Closed-walk bounds for the Γ-matrix Kitaev model on a bond-depleted diamond lattice, K = (3, 3, 2)

Spins 3/2, each with five anticommuting Hermitian matrices Γ that square to 1, sit on an infinite diamond lattice with 1/4 of its bonds removed. Its 3D cell has eight sites (A1, A2, B1, B2, C1, C2, D1, D2), and B1(−1,0,0) is B1 shifted by (−1,0,0) cells. Each cell's twelve bonds form three symmetry classes:
class 1, K₁ = 3: A1–B1, A1–B2, A2–B1(−1,0,0), A2–B2 (making chains)
class 2, K₂ = 3: B1–C1, B1–C2(0,1,−1), B2–C1(0,0,1), B2–C2 (making chains)
class 3, K₃ = 2: A1–D1, A1–D2, A2–D1(−1,−1,0), A2–D2(0,−1,0) (making chains)
A site uses a different Γ for each of its bonds in H = Σ K ΓᵢΓⱼ. Bound the ground-state energy per site, e, without assuming a flux sector.

Bounds are rounded outwards (lower ones down, upper ones up). Gaps come from the printed bounds.

Kitaev's mapping turns H into free Majorana fermions with conserved bond signs uᵢⱼ = −uⱼᵢ = ±1. For the best signs, e = −⟨|ε|⟩/2, averaged over the eigenvalues ε of Mᵢⱼ = iKuᵢⱼ. Row sums show |ε| ≤ 12. The moments μₙ = ⟨εⁿ⟩ count closed walks, and odd loops cancel against their reverses. Let w₁, w₂, w₃ be the mean product of iu around these loops, from −1 (π flux) to 1:
w₁: A1–B2–C1(0,0,1)–B1(0,0,1)–C2(0,1,0)–B2(0,1,0)–A2(0,1,0)–D2, two octagons a cell
w₂: A1–B1–A2(1,0,0)–B2(1,0,0)–A1(1,0,0)–D2(1,0,0)–A2(1,1,0)–D1, two octagons a cell
w₃: A1–B2–C1(0,0,1)–B1(0,0,1)–C2(0,1,0)–B2(0,1,0)–A1(0,1,0)–B1(0,1,0)–A2(1,1,0)–D1, four decagons a cell
With ΣK² = 26 at A1, 36 at B1, 18 at C1 and 8 at D1,
  μ₂ = 22
  μ₄ = 1002
  μ₆ = 53776
  μ₈ = 3096590 + 11664w₁ + 5184w₂
  μ₁₀ = 185748912 + 2070360w₁ + 907200w₂ + 262440w₃
  μ₁₂ = 11451577044 + 246536136w₁ + 106360128w₂ + 58576608w₃ + 9178596v
where −1 ≤ v ≤ 1 averages the twelve further loops a cell that 12 steps can trace.

Cauchy–Schwarz gives e ≥ −√μ₂/2 ≥ −2.3453. An even polynomial that touches t = |ε| from above at 5/2 and 15/2 uses more:
  2671875 + 587500t² − 9200t⁴ + 64t⁶ − 2400000t = (2t − 5)²(2t − 15)²(475 + 80t + 4t²) ≥ 0.
Averaging gives 2400000⟨|ε|⟩ ≤ 9820139 for any flux. So e ≥ −9820139/4800000 > −2.0459.

For a trial sector, take u = 1 along each bond as listed, but −1 on A2–B2, B1–C1 and A1(0,0,1)–D1(0,0,1), repeated by (1,0,0), (1,−1,2) and (0,1,0). Then w₁ = −1, w₂ = −1 and w₃ = 1, and this sector has μ₄ = 1002 and μ₆ = 53776. Hölder's inequality gives e ≤ −√(μ₂³/μ₄)/2 ≤ −1.6299, and polynomials under |ε| of degree 8, 12, 16 and 32 give −1.8098, −1.8839, −1.9041 and −1.9317. An uncertified band sum is −1.9425.

Any even polynomial above |ε| on [0, 12] bounds e from below once every loop is given its worst flux. A linear program picks one of each degree, and Sturm's theorem checks it. The last two columns describe the uncertified optimum, and like the gap they use the loop relations.
degree | loop types | e ≥ | with loop relations | relative gap to −1.9317 | touches at t | w₁, w₂, w₃
2 | 0 | −2.3453 | −2.3453 | 21% | 4.7 | –
4 | 0 | −2.2378 | −2.2378 | 16% | 4.2, 12.0 | –
6 | 0 | −2.0457 | −2.0457 | 5.9% | 2.5, 7.4 | –
8 | 2 | −2.0333 | −2.0333 | 5.3% | 2.4, 7.3, 12.0 | −1, −1
10 | 3 | −1.9977 | −1.9977 | 3.4% | 1.9, 5.7, 7.9 | −1, −1, 1
12 | 9 | −1.9948 | −1.9945 | 3.3% | 1.8, 5.5, 7.8, 12.0 | −1, −1, 1
14 | 20 | −1.9824 | −1.9774 | 2.4% | 1.5, 4.1, 6.7, 8.1 | −1, −1, 1
16 | 63 | −1.9810 | −1.9753 | 2.3% | 1.4, 4.0, 6.7, 8.1, 12.0 | −1, −1, 1
18 | 164 | −1.9753 | −1.9661 | 1.8% | 1.2, 3.3, 5.9, 7.3, 8.2 | −0.87, −0.80, 0.86
The 5250 loop relations at degree 18 are among the linear inequalities that follow when two loops' signs fix that of a third.

The best lower bound is the table's entry for degree 18 with loop relations, from a separate polynomial that isn't printed. So −1.9661 ≤ e ≤ −1.9317. The 0.0344 between the bounds is too wide for this energy argument to fix the sign of w₁, w₂ or w₃.